How much do the electrons of Rn²⁺ repel?

The radon ion Rn²⁺ has 84 electrons and a fixed nucleus, with H = Σᵢ(−½∇ᵢ² − 86/rᵢ) + W (continuum, nonrelativistic, atomic units), where W sums 1/rᵢⱼ over 3486 pairs. Bound ⟨W⟩ and ⟨Σ1/rᵢ⟩ in an exact ground state, of energy E.

Bounds are rounded outwards (lower ones down, upper ones up). The gap and percentages come from the printed numbers.

The Hartree–Fock determinant [Xe] 4f¹⁴ 5d¹⁰ 6s² 6p⁴ ³P gives E ≤ −21865. So for any number t, a lower bound L on H + tW gives, in the ground state, t⟨W⟩ ≥ L − E ≥ L + 21865. Smearing the 84 electrons to Gaussians of width s lowers their repulsion, and their difference from a screening charge (charges q shaped like exp(−r²/a²)) has a positive Coulomb energy. Dropping that square gives Onsager's inequality W ≥ Σᵢu(rᵢ) − D, with u(r) = maxₛ[Σq erf(r/√(a² + s²))/r − 1/(√(2π)s)] and D = ΣΣqq′/√(π(a² + a′²)). That leaves independent electrons, whose lowest levels we add up. At t = 0, (q, a) = (3.9, 0.025), (15.3, 0.093), (36.6, 0.29), (27, 0.92) gives D ≤ 8522.25 (the unrounded sum of self-energies near 243, 1004, 1843, 316 and cross terms near 699, 553, 129, 2075, 504, 1156). At a few radii, with one term for each Gaussian and the smeared electron's self-energy last, adding the terms as rounded:

r | best s | u(r) | screened charge 86 − ru
0.01 | 0.013 | 150 + 183 + 142 + 33 − 31 = 477 | 81.2
0.03 | 0.017 | 109 + 177 + 142 + 33 − 23 = 438 | 72.9
0.1 | 0.037 | 38.9 + 128.9 + 135.9 + 33.0 − 10.8 = 325.9 | 53.4
0.3 | 0.086 | 13.0 + 51.0 + 102.4 + 31.8 − 4.6 = 193.6 | 27.9
1 | 0.31 | 3.90 + 15.30 + 36.57 + 23.08 − 1.29 = 77.56 | 8.4
3 | 1.2 | 1.30 + 5.10 + 12.19 + 8.95 − 0.33 = 27.21 | 4.4

Lower bounds on the filled levels of −½∇² − 86/r + u are 1s² −3235.40, 2s² −557.10, 2p⁶ −539.25, 3s² −138.24, 3p⁶ −129.26, 3d¹⁰ −112.10, 4s² −34.05, 4p⁶ −29.94, 4d¹⁰ −22.21, 4f¹⁴ −11.55, 5s² −7.58, 5p⁶ −6.04, 5d¹⁰ −3.40, 6s² −1.80, 6p⁴ −1.43, so E ≥ −13719.80 − 8522.25 ≥ −22243. That gap, 378 or 1.7% of the upper bound's size, gets divided by t, so t can't be small, while a large t distorts the atom.

The ground state's kinetic energy is |E| (virial theorem), so rescaling it gives the sharper 2|E| − t⟨W⟩ ≤ 2√(|E||L|). As |E| − √(|E||L|) grows with |E| here, 21865 may stand for |E|. The table shows both versions.

t | L | ⟨W⟩, plain | ⟨W⟩, rescaled
−1 | −33135 | ≤ 11270 | ≤ 10103
−0.7 | −29317 | ≤ 10646 | ≤ 9867
−0.5 | −27022 | ≤ 10314 | ≤ 9769
−0.3 | −24937 | ≤ 10240 | ≤ 9904
−0.2 | −23977 | ≤ 10560 | ≤ 10317
−0.15 | −23518 | ≤ 11020 | ≤ 10820
−0.07 | −22818 | ≤ 13615 | ≤ 13470
0.07 | −21700 | ≥ 2357 | ≥ 2361
0.15 | −21129 | ≥ 4906 | ≥ 4948
0.2 | −20800 | ≥ 5325 | ≥ 5391
0.3 | −20195 | ≥ 5566 | ≥ 5677
0.5 | −19184 | ≥ 5362 | ≥ 5537
0.7 | −18383 | ≥ 4974 | ≥ 5189

At t = −0.5, with u and D multiplied by 0.5, (q, a) = (2.7, 0.02), (10.7, 0.068), (31.3, 0.18), (39.4, 0.44) gives 0.5D ≤ 5807.26 (the unrounded sum of self-energies near 72.7, 336, 1086, 704 and cross terms near 230, 263, 136, 982, 534, 1464) and, per electron, the lower bounds 1s² −3426.66, 2s² −705.36, 2p⁶ −695.35, 3s² −245.97, 3p⁶ −240.31, 3d¹⁰ −229.46, 4s² −111.00, 4p⁶ −107.90, 4d¹⁰ −102.00, 4f¹⁴ −93.71, 5s² −60.85, 5p⁶ −59.19, 5d¹⁰ −56.07, 5f⁶ −51.85, so H + tW ≥ −21214.52 − 5807.26 ≥ −27022. Hence ⟨W⟩ ≤ 2(21865 − √(21865 × 27022))/(−0.5) ≤ 9769.

At t = 0.3, with u and D multiplied by 1.3, (q, a) = (4.2, 0.027), (15.9, 0.1), (29.7, 0.33), (17.3, 0.98) gives 1.3D ≤ 7949.12 (the unrounded sum of self-energies near 339, 1311, 1386, 158 and cross terms near 946, 553, 109, 2009, 410, 729) and, per electron, the lower bounds 1s² −3169.12, 2s² −512.30, 2p⁶ −490.40, 3s² −113.98, 3p⁶ −103.70, 3d¹⁰ −84.05, 4s² −21.36, 4p⁶ −17.18, 4d¹⁰ −9.56, 5s² −1.83, 5p⁶ −0.72, 28 at the edge of the continuum −0.01, 6s² −0.01, so H + tW ≥ −12245.58 − 7949.12 ≥ −20195. Hence ⟨W⟩ ≥ 2(21865 − √(21865 × 20195))/0.3 ≥ 5677.

So 5677 ≤ ⟨W⟩ ≤ 9769, around the determinant's 8184. The width is 50% of that value and 11 times the energy gap, and rescaling removed 12% of the plain interval. The virial theorem also gives 86⟨Σ1/rᵢ⟩ = ⟨W⟩ + 2|E|, so ⟨Σ1/rᵢ⟩ is between (5677 + 43730)/86 ≥ 574 and (9769 + 44486)/86 ≤ 631. The determinant has 2 × 85.5 + 2 × 20.2 + 6 × 20.2 + 2 × 7.9 + 6 × 7.9 + 10 × 7.8 + 2 × 3.5 + 6 × 3.4 + 10 × 3.3 + 14 × 3.0 + 2 × 1.6 + 6 × 1.5 + 10 × 1.2 + 2 × 0.6 + 4 × 0.5 ≈ 604, subshell by subshell. The ratio of repulsion to nuclear attraction, ⟨W⟩/(⟨W⟩ + 2|E|), lies between 0.113 and 0.183.